A spin-3 Bose gas with collision energies 4, 0, 1, 6: bounds for all particle numbers

N bosons of spin f = 3 share one spatial mode, so each has 7 states. With n_F the number of pairs of total spin F = 0, 2, 4, 6,
H = 4 n₀ + n₄ + 6 n₆.
Bound the ground-state energy E_N for every N, and the energy per pair e = lim 2E_N/N².

Bounds are rounded outwards (lower ones down, upper ones up). Gaps and percentages come from the printed numbers.

The energy per pair is linear in the fractions x_F of pairs with each F, and any condensate bounds it from above. In one Zeeman state the x_F are squared Clebsch–Gordan coefficients, and the energies are about 6 for |3⟩, 3.727 for |2⟩, 2.987 for |1⟩ and 3.403 for |0⟩. The lowest has x = (0, 2/7, 20/77, 5/11). Among all superpositions of two Zeeman states, the following have the two lowest interior minima. The state √p |3⟩ + √(1 − p) |−1⟩ has 6 p² + (230/77) (1 − p)² + (164/77) p(1 − p), which is 6221/2541 ≤ 2.4483 at p = 37/132. The state √p |3⟩ + √(1 − p) |−2⟩ has 6 p² + (41/11) (1 − p)² + (74/77) p(1 − p), which is 5249/2079 ≤ 2.5248 at p = 10/27. Varying all 7 amplitudes gives e ≤ 2.4320, with x ≈ (0.0004, 0.2382, 0.4276, 0.3338).

For k = 1, …, 6, the rank-k multipole's square, N + 2 Σ R_k(F) n_F with the 6j symbol R_k(F) = 7{3 3 F; 3 3 k}, isn't negative. So G_k = Σ R_k(F) x_F ≥ −1/(N − 1), which tends to 0. Minimizing over the x_F under such conditions bounds e from below. Start from e ≥ 0 at x₂ = 1, and each time impose the violated one that gains most.
1. G₁ = (−12 x₀ − 9 x₂ − 2 x₄ + 9 x₆)/12 is −0.75 there. Imposing G₁ ≥ 0 gives e ≥ 1.9090, at x₄ = 9/11 and x₆ = 2/11. In its place, G₄ (which was −0.50) would give 0.5051.
2. G₂ = (60 x₀ + 19 x₂ − 30 x₄ + 25 x₆)/60 is −1/3 there. Imposing G₂ ≥ 0 gives e ≥ 2.4285, at x₂ = 5/21, x₄ = 3/7 and x₆ = 1/3.
All 6 now hold. As Σ x_F = 1,
4 x₀ + x₄ + 6 x₆ = 17/7 + (300/77) G₁ + (120/77) G₂ + (43/11) x₀,
so for every N, (17/7) N(N − 1) − (60/11) N ≤ 2E_N ≤ 2.4320 N(N − 1).

Unrounded, the best condensate has G₁ ≈ 0, G₂ ≈ 0.0011, G₃ ≈ 0.17, G₄ ≈ 0.11, G₅ ≈ 0.21, G₆ ≈ 0.12. With its energy rounded up to 2.4320, the excess of 0.0035 over 2.4285 comes from the certificate's terms (multiplier times value in the unrounded state), led by (120/77)·0.00110 for G₂ (49%) and (43/11)·0.000415 for x₀ (46%). The other 5% is rounding.

Any q of the bosons have at least the q-particle ground energy, so that energy per pair also bounds e. It can be taken for the plain H, or after subtracting the best multiples of the G_k.
q | levels | e ≥, plain | e ≥, with G_k | gap | time
2 | 4 | 0.0000 | 2.4285 | 0.43% | <1 ms
3 | 8 | 0.4761 | 2.4285 | 0.43% | 40 ms
4 | 18 | 0.8459 | 2.4285 | 0.43% | 90 ms
6 | 58 | 1.6243 | 2.4285 | 0.43% | 0.1 s
8 | 151 | 1.7825 | 2.4285 | 0.43% | 0.3 s
12 | 676 | 2.0285 | 2.4285 | 0.43% | 1 s
Gaps are shares of 13/4 − 2.4320, the gain over the mean pair energy. So 2.4285 ≤ e ≤ 2.4320. With the energy capped at that upper bound, the linear program proves that the optimal condensate has x₀ ≤ 0.001 and a spin per boson, √(12 G₁), of at most 0.11.

At finite N, the bounds on E_N are:
N | ≥ (same certificate) | ≥ (linear program at this N) | ≤ (diagonalization) | ≤ (condensate)
8 | 46.1 | 46.1 | 50.0 | 68.1
9 | 62.8 | 62.8 | 68.9 | 87.6
12 | 127.5 | 127.5 | 133.9 | 160.6
16 | 247.7 | 247.7 | 256.8 | 291.9
24 | 604.8 | 604.8 | 618.9 | 671.3